Cluster expansion of a lattice gas on the stuffed kagome lattice: how to share the energy among clusters

The infinite stuffed kagome lattice consists of the integer points (x, y), of type A where x and y are both even and B elsewhere, with metric R² = x² + xy + y². Each site has an occupation n = 0 or 1, and H = Σ V nᵢnⱼ + Σ W nᵢnⱼnₖ − Σ μ nᵢ, counting each pair once, with couplings labelled by symmetry class. W₁ acts on every image of the equilateral triangle (0,0), (1,0), (0,1) (3/2 per site). W₂ acts on every image of the equilateral triangle (1,0), (0,1), (1,1) (1/2 per site).

class | R² | example | pairs per site
1 | 1 | (0,0) to (1,0), A–B | 3/2
1′ | 1 | (1,0) to (0,1), B–B | 3/2

Bound the ground-state energy per site, E₀, for (V₁, V₁′, W₁, W₂, μ) = (3, 1, −1, 1, 1), (6, 4, 1, 2, 26) and (6, 4, −3, −1, 13).

With spatial averages θ = ⟨n⟩, P = ⟨nᵢnⱼ⟩ and T = ⟨nᵢnⱼnₖ⟩, the energy per site is E = (3/2)V₁P₁ + (3/2)V₁′P₁′ + (3/2)W₁T₁ + (1/2)W₂T₂ − (1/4)μθ_A − (3/4)μθ_B. If a cluster's energy ε averages to E over its symmetry images, then E₀ ≥ min ε. Equal shares divide each coefficient by the number of such terms in the cluster. Optimized shares, from a linear program, move weight between terms that are congruent under the lattice's symmetries. Consistent marginals also allow differences of congruent products that are not in H, which average to zero too. Every bound is checked exactly on all states. The clusters need not be nested, and a site's letter also stands for its value.

sites | cluster | terms in θ_A, θ_B, P₁, P₁′, T₁, T₂ | states up to symmetry
6 | a (0,0), b (1,0), c (2,0), d (0,1), e (1,1), f (0,2) | 3, 3, 6, 3, 3, 1 | 20
7 | a (1,0), b (2,0), c (0,1), d (1,1), e (2,1), f (0,2), g (1,2) | 2, 5, 6, 6, 4, 2 | 48
9 | a (0,0), b (1,0), c (2,0), d (0,1), e (1,1), f (2,1), g (0,2), k (1,2), l (2,2) | 4, 5, 10, 6, 6, 2 | 168
12 | a (1,−1), b (2,−1), c (0,0), d (1,0), e (2,0), f (−1,1), g (0,1), k (1,1), l (2,1), m (−1,2), o (0,2), p (1,2) | 3, 9, 12, 12, 9, 4 | 752

The 6-site cluster can be checked by hand. The table below lists its states up to symmetry, with their sums of the terms in θ_A, θ_B, P₁, P₁′, T₁, T₂, and their energies.
For (3, 1, −1, 1, 1), equal shares for (θ_A, θ_B, P₁, P₁′, T₁, T₂) are (−1/12, −1/4, 3/4, 1/2, −1/2, 1/2), which gives ε₁ ≥ −1/3.
For (6, 4, 1, 2, 26), equal shares are (−13/6, −13/2, 3/2, 2, 1/2, 1), which gives ε₂ ≥ −25/2.
For (6, 4, −3, −1, 13), equal shares are (−13/12, −13/4, 3/2, 2, −3/2, −1/2), which gives ε₃ ≥ −9/2.

abcdef | sums of its terms | 12ε₁ | 6ε₂ | 12ε₃
000000 | 0, 0, 0, 0, 0, 0 | 0 | 0 | 0
000001 | 1, 0, 0, 0, 0, 0 | −1 | −13 | −13
000010 | 0, 1, 0, 0, 0, 0 | −3 | −39 | −39
000011 | 1, 1, 1, 0, 0, 0 | 5 | −43 | −34
000110 | 0, 2, 0, 1, 0, 0 | 0 | −66 | −54
000111 | 1, 2, 2, 1, 1, 0 | 11 | −58 | −49
001001 | 2, 0, 0, 0, 0, 0 | −2 | −26 | −26
001011 | 2, 1, 2, 0, 0, 0 | 13 | −47 | −29
001100 | 1, 1, 0, 0, 0, 0 | −4 | −52 | −52
001101 | 2, 1, 1, 0, 0, 0 | 4 | −56 | −47
001110 | 1, 2, 1, 1, 0, 0 | 8 | −70 | −49
001111 | 2, 2, 3, 1, 1, 0 | 19 | −62 | −44
010110 | 0, 3, 0, 3, 0, 1 | 15 | −75 | −51
010111 | 1, 3, 2, 3, 1, 1 | 26 | −67 | −46
011101 | 2, 2, 2, 1, 0, 0 | 16 | −74 | −44
011111 | 2, 3, 4, 3, 2, 1 | 37 | −59 | −41
101001 | 3, 0, 0, 0, 0, 0 | −3 | −39 | −39
101011 | 3, 1, 2, 0, 0, 0 | 12 | −60 | −42
101111 | 3, 2, 4, 1, 1, 0 | 27 | −66 | −39
111111 | 3, 3, 6, 3, 3, 1 | 48 | −51 | −36

For (3, 1, −1, 1, 1), take particles only where x − y ≡ 0 mod 3 (12-site √3×√3 cell). Its moments (θ_A, θ_B, P₁, P₁′, T₁, T₂) are (1/3, 1/3, 0, 0, 0, 0), so E₀ ≤ −1/3. The table gives a lowest state of each cluster under equal shares, and its lower bounds. Gaps, in brackets, are relative to the ordering energy (a uniformly random configuration’s energy minus this one’s), 7/8 + 1/3 = 29/24. Consistent marginals gain nothing over optimized shares on these clusters. An entry “same” repeats the bound to its left.

sites | lowest state | equal | optimized
6 | 001100 | −1/3 | same
7 | 0110001 | −17/40 (7.6%) | −1/3
9 | 001100010 | −29/80 (2.4%) | −1/3
12 | 000101001010 | −1/3 | same

So E₀ = −1/3. On 7 sites equal shares pick 0110001, which, averaged over the cluster's symmetries, gives ⟨d⟩ = 0 but ⟨a⟩ = 1/2, although these are congruent.

For (6, 4, 1, 2, 26), take vacancies on type A and particles on type B. Its moments are (0, 1, 0, 1, 0, 1), so E₀ ≤ −25/2. Gaps, in brackets, are relative to the ordering energy, −143/16 + 25/2 = 57/16. Consistent marginals gain nothing over optimized shares on these clusters.

sites | lowest state | equal | optimized
6 | 010110 | −25/2 | same
7 | 1110111 | −141/10 (45%) | −25/2
9 | 010101010 | −68/5 (31%) | −25/2
12 | 111011001111 | −27/2 (28%) | −25/2

So E₀ = −25/2. On 7 sites equal shares pick 1110111, which gives ⟨ad⟩ = 0 but ⟨ac⟩ = 1.

For (6, 4, −3, −1, 13), take particles only where x + y ≡ 1 mod 2 (4-site cell). Its moments are (0, 2/3, 0, 1/3, 0, 0), so E₀ ≤ −9/2. Gaps, in brackets, are relative to the ordering energy, −27/8 + 9/2 = 9/8. Consistent marginals gain nothing over optimized shares on these clusters.

sites | lowest state | equal | optimized
6 | 000110 | −9/2 | same
7 | 1010101 | −29/5 (116%) | −9/2
9 | 010101010 | −29/5 (116%) | −9/2
12 | 110001011101 | −125/24 (63%) | −9/2

So E₀ = −9/2.

The linear programs for the two largest clusters took 0.07 s on 9 sites and 0.3 s on 12 sites.